Ising model on the cubic lattice of linked octahedra, with J₁, J₂, J₃, Y and h

The infinite cubic lattice of linked octahedra consists of the integer points (x, y, z) with exactly two coordinates divisible by 3, with metric R² = x² + y² + z². Each site has a spin σ = ±1, and H = Σ J σᵢσⱼ + Σ Y σᵢσⱼσₖσₗ − Σ h σᵢ, counting each pair once, with couplings labelled by symmetry class. Y acts on every image of the tetrahedron (−1,0,0), (1,0,0), (0,1,0), (0,0,1) (2 per site).

class | R² | example | pairs per site
1 | 1 | (1,0,0) to (2,0,0) | 1/2
2 | 2 | (1,0,0) to (0,1,0) | 2
3 | 4 | (−1,0,0) to (1,0,0) | 1/2

Bound the ground-state energy per site, E₀, for (J₁, J₂, J₃, Y, h) = (−5, 4, −1, 1, 3), (3, 1, −1, 1, 6) and (−6, 2, 1, −1, 3).

With spatial averages M = ⟨σ⟩, C = ⟨σᵢσⱼ⟩ and U = ⟨σᵢσⱼσₖσₗ⟩, the energy per site is E = (1/2)J₁C₁ + 2J₂C₂ + (1/2)J₃C₃ + 2YU − hM. An inequality that holds in every state of a small cluster can be averaged over all the cluster's symmetry images. That makes it a linear constraint on these moments in any configuration, periodic or not. Below, a, b, c, … are the values on a cluster's sites, in order, and brackets give the classes of their pairs. Each step adds a constraint that the last optimum violates, and minimizes E again. The steps were picked from a wider search, with the final certificate known.

For (−5, 4, −1, 1, 3), E = −3M − (5/2)C₁ + 8C₂ − (1/2)C₃ + 2U. Term by term, E ≥ −16 at the moments (M, C₁, C₂, C₃, U) = (1, 1, −1, 1, −1).
On the pair a (1,0,0), b (0,1,0) [in class 2], L₁ = ⟨(1−a)(1−b)⟩ = 1 − 2M + C₂ ≥ 0. It was −2 at the last optimum; now linear programming gives E ≥ −13 at (0, 1, −1, 1, −1).
On the equilateral triangle a (1,0,0), b (0,1,0), c (0,0,1) [all pairs in class 2], ⟨(a+b+c)²⟩ = 3 + 6C₂ ≥ 1, as the sum is odd, so L₂ = 1 + 3C₂ ≥ 0. It was −2; now E ≥ −26/3 at (1/3, 1, −1/3, 1, −1).
On the tetrahedron a (−1,0,0), b (1,0,0), c (0,1,0), d (0,0,1) [ac, ad, bc, bd, cd in class 2; ab in 3; abcd in U], ⟨(1−a)(1−b)(1−c)(1−d) + (1+a)(1+b)(1+c)(1+d)⟩ = 2 + 10C₂ + 2C₃ + 2U, so L₃ = 1 + 5C₂ + C₃ + U ≥ 0. It was −2/3; now E ≥ −39/5 at (2/5, 1, −1/5, 1, −1).
On the tetrahedron a (−1,0,0), b (1,0,0), c (0,1,0), d (0,0,1), add these lines, whose means follow the arrows:
  −cd → −C₂
  −ab → −C₃
  abcd → U
Over 2⁴ states the least sum is −1, so L₄ = 1 − C₂ − C₃ + U ≥ 0. It was −4/5; now E ≥ −22/3 at (1/3, 1, −1/3, 1, −1/3).
The certificate is E + 22/3 = (3/2)L₁ + (4/3)L₂ + (3/4)L₃ + (5/4)L₄ + (5/2)(1 − C₁), in which no term is negative. From above, a search of periodic cells suggests σ = −1 only where z ≡ 1, 2 mod 3 (6-site cell). Per cell 0 of 3, 8 of 12 and 0 of 3 pairs are antiparallel, which matches the optimum, so E₀ = −22/3.
Relative to the ordering energy (a uniformly random configuration’s energy minus this one’s), 22/3, the gap went 118%, 77%, 18%, 6.4%, 0, and dropping one constraint reopens it to 27% (L₁), 14% (L₃) or 6.4% (L₄). Dropping just L₂ costs nothing. For general couplings the multipliers are h/2 on L₁, (4J₂ − 3J₃ − 8Y − h)/6 on L₂, (J₃ + 4Y)/4 on L₃, (4Y − J₃)/4 on L₄ and −J₁/2 on (1 − C₁). Varying h alone, the proof holds for 0 ≤ h ≤ 11.

For (3, 1, −1, 1, 6), E = −6M + (3/2)C₁ + 2C₂ − (1/2)C₃ + 2U. With L₁ to L₄, E ≥ −7 at (1, −1, 1, −1, −1).
On (1,0,0), (2,0,0) [in class 1], L₅ = ⟨(1−a)(1−b)⟩ = 1 − 2M + C₁ ≥ 0. It was −2; now E ≥ −5 at (1/2, 0, 0, 0, −1).
On a (0,−1,0), b (−1,0,0), c (1,0,0), d (0,1,0), e (0,0,1) [ab, ac, ae, bd, be, cd, ce, de in 2; ad, bc in 3], ⟨(a+b+c+d+e−2)²⟩ = 9 − 20M + 16C₂ + 4C₃ ≥ 1, so L₆ = 2 − 5M + 4C₂ + C₃ ≥ 0. It was −1/2; now E ≥ −47/10 at (2/5, −1/5, 0, 0, −1).
On a (0,−1,0), b (−1,0,0), c (1,0,0), d (0,1,0), e (0,0,1), add:
  2(ab + ac + bd + cd) + ae + be + ce + de → 12C₂
  2(ad + bc) → 4C₃
  3(abce + abde + acde + bcde) → 12U
Over 2⁵ states the least sum is −4, so L₇ = 1 + 3C₂ + C₃ + 3U ≥ 0. It was −2; now E ≥ −13/3 at (1/3, −1/3, −1/3, 1, −1/3).
The certificate is E + 13/3 = (3/2)L₁ + (1/12)L₂ + (7/8)L₄ + (3/2)L₅ + (3/8)L₇. Take σ = −1 only at (0,−1,0), (2,0,0), (0,1,0), (1,0,3), with periods (3,3,0), (3,0,3), (0,3,3) (12-site cell). Per cell 4 of 6, 16 of 24 and 0 of 6 pairs are antiparallel, which matches the optimum, so E₀ = −13/3.
Relative to the ordering energy, 13/3, the gap went 62%, 15%, 8.5%, 0, and dropping one constraint reopens it to 23% (L₄), 62% (L₅) or 8.5% (L₇). Dropping just L₁ or L₂ costs nothing. The simpler choice of σ = −1 only where x ≡ 1 mod 3 (6-site cell) has moments (2/3, 1/3, 1/3, 1/3, −1/3), so the certificate's nonzero terms are L₂ = 2 and L₇ = 4/3, and it lies (1/12)·2 + (3/8)·(4/3) = 2/3 above the lower bound.

For (−6, 2, 1, −1, 3), E = −3M − 3C₁ + 4C₂ + (1/2)C₃ − 2U. With L₁ to L₇, E ≥ −41/6 at (1/3, 1, −1/3, 1, 1).
On the sites of L₄, add:
  cd → C₂
  −ab → −C₃
  −abcd → −U
Over 2⁴ states the least sum is −1, so L₈ = 1 + C₂ − C₃ − U ≥ 0. It was −4/3; now E ≥ −67/10 at (1/15, 1, −1/3, −1/3, 1).
On the tetrahedron a (−1,0,0), b (1,0,0), c (0,1,0), d (0,0,1) [ac, ad, bc, bd, cd in 2; ab in 3], ⟨(a+b+c+d−1)²⟩ = 5 − 8M + 10C₂ + 2C₃ ≥ 1, so L₉ = 2 − 4M + 5C₂ + C₃ ≥ 0. It was −4/15; now E ≥ −13/2 at (1/5, 1, −1/5, −1/5, 1).
On the sites of L₇, add:
  2(ab + ac + bd + cd) − (ae + be + ce + de) → 4C₂
  2(ad + bc) → 4C₃
  −3(abce + abde + acde + bcde) → −12U
Over 2⁵ states the least sum is −4, so L₁₀ = 1 + C₂ + C₃ − 3U ≥ 0. It was −12/5; now E ≥ −205/38 at (5/19, 1, −5/19, 7/19, 7/19).
On the regular octahedron a (0,0,−1), b (0,−1,0), c (−1,0,0), d (1,0,0), e (0,1,0), f (0,0,1), add:
  −16(a + b + c + d + e + f) → −96M
  7(ab + ac + ad + ae + bc + bd + bf + ce + cf + de + df + ef) → 84C₂
  4(af + be + cd) → 12C₃
  −3(abcd + abce + abcf + abde + abdf + acde + acef + adef + bcdf + bcef + bdef + cdef) → −36U
Over 2⁶ states the least sum is −36, so L₁₁ = 3 − 8M + 7C₂ + C₃ − 3U ≥ 0. It was −32/19; now E ≥ −29/6 at (0, 1, −1/3, 1/3, 1/3).
The certificate is E + 29/6 = (1/3)L₂ + (1/8)L₈ + (1/4)L₁₀ + (3/8)L₁₁ + 3(1 − C₁). Take σ = −1 only at (0,0,−1), (1,0,0), (2,0,0), (0,0,1), (0,0,2), (0,0,4), with periods (3,3,0), (3,0,3), (0,3,3) (12-site cell). Per cell 0 of 6, 16 of 24 and 2 of 6 pairs are antiparallel, which matches the optimum, so E₀ = −29/6.
Relative to the ordering energy, 29/6, the gap went 41%, 39%, 34%, 12%, 0, and dropping one constraint reopens it to 2.3% (L₈), 14% (L₁₀) or 12% (L₁₁). Dropping just L₂ costs nothing. For general couplings the multipliers are (8J₂ + J₃ + 4Y − 3h)/12 on L₂, (−3J₃ − 4Y)/8 on L₈, (J₃ − 4Y − h)/8 on L₁₀, h/8 on L₁₁ and −J₁/2 on (1 − C₁). Varying J₂ alone, the proof holds for J₂ ≥ 3/2. Below 3/2 the structure is beaten by σ = +1 everywhere, with moments (1, 1, 1, 1, 1).

The searches whose results were kept took 0.1 s, with candidate clusters and inequalities already listed.